Necessary and sufficient conditions for the well (3 + r)e^(−r) to bind

In the continuum in three dimensions, H = −∇² − g v(r) (ħ = 1, mass ½), with v(r) = (3 + r)e^(−r). For angular momenta ℓ = 0, 1, 2, 4, 6, 7 and 12, bound the coupling at which the first bound state appears.

Bounds and their coefficients are rounded outwards (lower bounds down, sufficient couplings up). The table of lower bounds and the errors come from the printed numbers.

With t = ln r and λ = ℓ + ½, a sector binds exactly when some w(t), which stands for √r times the radial function, has ∫(w′² + λ²w²) dt < g∫q w² dt, where q = r²v. Hölder's inequality and the sharp Sobolev inequality on the line then require g^p I(p) ≥ C(2λ)^(2p−1), with I(p) = ∫q^p dt and C = p^p Γ(p)²/((p − 1)^(p−1) Γ(2p)) (Glaser–Martin–Grosse–Thirring). p = 1 is Bargmann's condition.

I(1) = ∫ [(3r + r²)e^(−r)] dr = 3 + 2 = 5, so g ≥ 2λ/5
I(5/4) = ∫ r^(3/2) (3 + r)^(5/4) e^(−5r/4) dr ≈ 5.74337, so g ≥ 0.63683λ^(6/5)
I(3/2) = ∫ r²(3 + r)^(3/2) e^(−3r/2) dr ≈ 6.75369, so g ≥ 0.71474λ^(4/3)
I(2) = ∫ [(9r³ + 6r⁴ + r⁵)e^(−2r)] dr = 27/8 + 9/2 + 15/8 = 39/4 = 9.75, so g ≥ 0.73960λ^(3/2)
I(3) = ∫ [(27r⁵ + 27r⁶ + 9r⁷ + r⁸)e^(−3r)] dr = 40/9 + 80/9 + 560/81 + 4480/2187 = 48760/2187 ≈ 22.2954, so g ≥ 0.68607λ^(5/3)
I(4) = ∫ [(81r⁷ + 108r⁸ + 54r⁹ + 12r¹⁰ + r¹¹)e^(−4r)] dr = 25515/4096 + 8505/512 + 76545/4096 + 42525/4096 + 155925/65536 = 3557925/65536 ≈ 54.2896, so g ≥ 0.63213λ^(7/4)
I(6) = ∫ [(729r¹¹ + 1458r¹² + 1215r¹³ + 540r¹⁴ + 135r¹⁵ + 18r¹⁶ + r¹⁷)e^(−6r)] dr = 1925/144 + 1925/36 + 125125/1296 + 875875/8748 + 4379375/69984 + 875875/39366 + 14889875/4251528 ≈ 351.839, so g ≥ 0.56153λ^(11/6)
p → ∞ is Hardy's bound. q peaks at r ≈ 2.45, where dq/dr = (6r − r³)e^(−r) vanishes, and q ≤ 2.823 gives g ≥ 0.35423λ².

The resulting lower bounds on g are:
ℓ | p = 1 | 5/4 | 3/2 | 2 | 3 | 4 | 6 | ∞
0 | 0.200 | 0.2771 | 0.2836 | 0.261 | 0.216 | 0.187 | 0.157 | 0.0885
1 | 0.600 | 1.03 | 1.22 | 1.358 | 1.348 | 1.285 | 1.18 | 0.797
2 | 1.00 | 1.91 | 2.42 | 2.92 | 3.159 | 3.141 | 3.01 | 2.21
4 | 1.80 | 3.87 | 5.31 | 7.06 | 8.41 | 8.788 | 8.849 | 7.17
6 | 2.60 | 6.01 | 8.67 | 12.2 | 15.5 | 16.72 | 17.366 | 14.9
7 | 3.00 | 7.14 | 10.4 | 15.1 | 19.7 | 21.4 | 22.57 | 19.9
12 | 5.00 | 13.1 | 20.7 | 32.6 | 46.1 | 52.5 | 57.5 | 55.3

As v never rises, the s wave also needs √g ∫√v dr ≥ π/2 (Calogero–Cohn), and ∫√v dr ≈ 4.39949 gives g ≥ 0.127. Martin's s-wave condition is g² ∫v dr ∫r²v dr ≥ 1. Here ∫v dr = 3 + 1 = 4 and ∫r²v dr = 6 + 6 = 12, so g ≥ 0.144.

Any trial w gives a sufficient coupling, the left side's integral over the right's. Calogero's has a kink at r = R, and the Sobolev optimizers are smooth.
ℓ = 0: √min(r/R, R/r) with R = 2.2 gives 1/3.0330, or 0.330. √sech(ln(r/2.1)) gives (3π/8)/4.11190, or 0.28651.
ℓ = 1: min(r/R, R/r)^(3/2) with R = 2.3 gives 3/1.5914, or 1.89. sech(3 ln(r/2.2)/2) gives 4/2.87888, or 1.390.
ℓ = 2: min(r/R, R/r)^(5/2) with R = 2.4 gives 5/1.0484, or 4.77. sech²(5 ln(r/2.3)/4) gives 8/2.51631, or 3.1793.
ℓ = 4: min(r/R, R/r)^(9/2) with R = 2.5 gives 9/0.61080, or 14.74. sech⁵(9 ln(r/2.3)/10) gives (1536/77)/2.23947, or 8.908.
ℓ = 6: min(r/R, R/r)^(13/2) with R = 2.5 gives 13/0.42852, or 30.4. sech⁵(13 ln(r/2.4)/10) gives (6656/231)/1.65054, or 17.458.
ℓ = 7: min(r/R, R/r)^(15/2) with R = 2.5 gives 15/0.37256, or 40.3. sech⁸(15 ln(r/2.4)/16) gives (98304/2431)/1.77492, or 22.783.
ℓ = 12: min(r/R, R/r)^(25/2) with R = 2.5 gives 25/0.22493, or 111.2. sech⁸(25 ln(r/2.4)/16) gives (163840/2431)/1.11698, or 60.34.

A validated node count gives the true thresholds, and relative errors are measured from the middle of its interval. The table has them for the better upper bound and for the best finite p above. Its last columns share out the latter's loss, unless that is negligible, between the two inequalities, in the true state (uncertified).
ℓ | between | upper bound's error | p | its error | Hölder's share | Sobolev's
0 | 0.285909 and 0.285910 | 0.21% | 3/2 | 0.81% | 82% | 18%
1 | 1.3784 and 1.3785 | 0.84% | 2 | 1.5% | 65% | 35%
2 | 3.17288 and 3.17289 | 0.20% | 3 | 0.44% | 69% | 31%
4 | 8.8805 and 8.8806 | 0.31% | 6 | 0.36% | 57% | 43%
6 | 17.4193 and 17.4194 | 0.22% | 6 | 0.31% | 58% | 42%
7 | 22.7509 and 22.7510 | 0.14% | 6 | 0.80% | 55% | 45%
12 | 60.034 and 60.035 | 0.51% | 6 | 4.2% | 53% | 47%